Building the Kantorovich potential of four electrons on 12 sites of a honeycomb lattice

A finite lattice model has four electrons, at most two per site. Along two unit vectors at 60°, the sites are A (1,0), B (2,0), C (4,0), D (5,0), E (0,1), F (2,1), G (3,1), H (0,2), J (1,2), K (3,2), L (4,2), M (2,3):

   A B   C D
  E   F G
   H J   K L
        M

The Coulomb pair energy 120/r is rounded to w = 120, 69, 60, 45, 40, 35, 33, 30, 28, 26 at squared distances r² = 1, 3, 4, 7, 9, 12, 13, 16, 19, 21. A pair on one site has w = 240. The mean occupations are ρ = A 0.25, B 0.4, C 0.35, D 0.2, E 0.2, F 0.5, G 0.5, H 0.25, J 0.45, K 0.4, L 0.2, M 0.3. A plan is a mixture of configurations (lists of occupied sites) with these means, and V is the least mean repulsion of any plan. No quantum state with these occupations has less.

The pair energies are
    A   B   C   D   E   F   G   H   J   K   L   M
A 240 120  40  30 120  69  45  69  60  35  28  33
B     240  60  40  69 120  69  60  69  45  35  40
C         240 120  33  69 120  35  45  69  60  45
D             240  26  45  69  28  35  60  69  40
E                 240  60  40 120  69  33  26  35
F                     240 120  69 120  69  45  60
G                         240  45  69 120  69  69
H                             240 120  40  30  45
J                                 240  60  40  69
K                                     240 120 120
L                                         240  69
M                                             240

Given any potential u on the sites, call a configuration's repulsion minus its sum of u its net energy. If c is the lowest of the 1221 net energies, averaging gives V ≥ c + Σ u_i ρ_i. Start from u = 0. The lowest configuration is ADHM, so V ≥ c = 30 + 69 + 33 + 28 + 40 + 45 = 245.

If every lowest configuration has at most k electrons in a set S, but ρ(S) > k, raising u on S by δ gains δ(ρ(S) − k), until a fuller configuration ties. Each step scans many sets for an S with a large gain. It lists the configurations that are lowest, then one that ties with them soonest and its present net energy.
1. S = CFGJKM has ρ = 2.5 but gets 1 from ADHM. DEFM has 2 there, at 266, so δ = 21. Now u = (0, 0, 21, 0, 0, 21, 21, 0, 21, 21, 0, 21), c = 224, V ≥ 276.5.
2. S = BFGKL has ρ = 2 but gets at most 1 from ADHM, DEFM. DEFL has 2 there, at 271 − 21 = 250, so δ = 26. Now u = (0, 26, 21, 0, 0, 47, 47, 0, 21, 47, 26, 21), c = 198, V ≥ 302.5.
3. S = BCFGJKM has ρ = 2.9 but gets at most 2 from DEFL, DEFM. CEFM has 3 there, at 302 − 21 − 47 − 21 = 213, so δ = 15. Now u = (0, 41, 36, 0, 0, 62, 62, 0, 36, 62, 26, 36), c = 168, V ≥ 316.
4. S = FGJ has ρ = 1.45 but gets 1 from CEFM, DEFM. BGJL has 2 there, at 351 − 41 − 62 − 36 − 26 = 186, so δ = 18. Now u = (0, 41, 36, 0, 0, 80, 80, 0, 54, 62, 26, 36), c = 150, V ≥ 324.1.
5. S = FGHJKM has ρ = 2.4 but gets 2 from BGJL, CEFM, DEFM. DFHK has 3 there, at 311 − 80 − 62 = 169, so δ = 19. Now u = (0, 41, 36, 0, 0, 99, 99, 19, 73, 81, 26, 55), c = 112, V ≥ 331.7.
6. S = ABCDEFGHJ has ρ = 3.1 but gets 3 from BGJL, CEFM, DEFM, DFHK. ADGJ has 4 there, at 308 − 99 − 73 = 136, so δ = 24. Now u = (24, 65, 60, 24, 24, 123, 123, 43, 97, 81, 26, 55), c = 40, V ≥ 334.1.
7. S = ABEFHJ has ρ = 2.05 but gets 2 from ADGJ, BGJL, CEFM, DEFM, DEGJ, DFHK. BEGJ has 3 there, at 385 − 65 − 24 − 123 − 97 = 76, so δ = 36. Now u = (60, 101, 60, 24, 60, 159, 123, 79, 133, 81, 26, 55), c = −32, V ≥ 335.9.
8. S = ABCFGK has ρ = 2.4 but gets at most 2 from ADGJ, BEGJ, BGJL, CEFM, DEFM, DEGJ, DFHK. AFHK has 3 there, at 351 − 60 − 159 − 79 − 81 = −28, so δ = 4. Now u = (64, 105, 64, 24, 60, 163, 127, 79, 133, 85, 26, 55), c = −40, V ≥ 337.5.
9. S = ABCDFGKLM has ρ = 3.1 but gets at most 3 from ADGJ, AFHK, BEGJ, BGJL, CEFM, CFHK, DFHK. ACFM has 4 there, at 316 − 64 − 64 − 163 − 55 = −30, so δ = 10. Now u = (74, 115, 74, 34, 60, 173, 137, 79, 133, 95, 36, 65), c = −70, V ≥ 338.5.
10. S = FGJKM has ρ = 2.15 but gets 2 from ACFM, ADGJ, AFHK, BGJL, CEFM, CFHK, DFHK. BGJM has 3 there, at 385 − 115 − 137 − 133 − 65 = −65, so δ = 5. Now u = (74, 115, 74, 34, 60, 178, 142, 79, 138, 100, 36, 70), c = −80, V ≥ 339.25.
11. S = EGK has ρ = 1.1 but gets at most 1 from ACFM, ADGJ, AFHK, BGJL, BGJM, CEFM, CFHK, DFHK. CEFK has 2 there, at 333 − 74 − 60 − 178 − 100 = −79, so δ = 1. Now u = (74, 115, 74, 34, 61, 178, 143, 79, 138, 101, 36, 70), c = −81, V ≥ 339.35.
12. S = ABCDKLM has ρ = 2.1 but gets 2 from ADGJ, AFHK, BGJL, BGJM, CEFK, CEFM, CFHK, DEFK, DFHK. ACFM has 3 there, at 316 − 74 − 74 − 178 − 70 = −80, so δ = 1. Now u = (75, 116, 75, 35, 61, 178, 143, 79, 138, 102, 37, 71), c = −83, V ≥ 339.45.
13. S = ABCDEGHKLM has ρ = 3.05 but gets 3 from ACFM, ADGJ, AFHK, BCJK, BGJL, BGJM, CEFK, CEFM, CFHK, DEFK, DFHK. BGHM has 4 there, at 328 − 116 − 143 − 79 − 71 = −81, so δ = 2. Now u = (77, 118, 77, 37, 63, 178, 145, 81, 138, 104, 39, 73), c = −89, V ≥ 339.55.

The lowest configurations can now be mixed into ρ, and such a plan attains the bound:
probability | configuration | repulsion | sum of u
0.2 | BGJL | 69 + 69 + 35 + 69 + 69 + 40 = 351 | 440
0.15 | BGJM | 69 + 69 + 40 + 69 + 69 + 69 = 385 | 474
0.15 | CFHK | 69 + 35 + 69 + 69 + 69 + 40 = 351 | 440
0.1 | ACFM | 40 + 69 + 33 + 69 + 45 + 60 = 316 | 405
0.1 | ADGJ | 30 + 45 + 60 + 69 + 35 + 69 = 308 | 397
0.1 | CEFK | 33 + 69 + 69 + 60 + 33 + 69 = 333 | 422
0.1 | DEFK | 26 + 45 + 60 + 60 + 33 + 69 = 293 | 382
0.05 | AFHK | 69 + 69 + 35 + 69 + 69 + 40 = 351 | 440
0.05 | BGHM | 69 + 60 + 40 + 45 + 69 + 45 = 328 | 417
Hence V = 0.2·351 + 0.15·385 + 0.15·351 + 0.1·316 + 0.1·308 + 0.1·333 + 0.1·293 + 0.05·351 + 0.05·328 = 339.55, which is 338.89 below the mean field, ½Σ_ij w_ij ρ_i ρ_j ≈ 678.44. Relative to that 338.89, the gap was 28% initially, 6.9% after step 3, 1.1% after step 7, 0.089% after step 10 and 0.030% after step 12.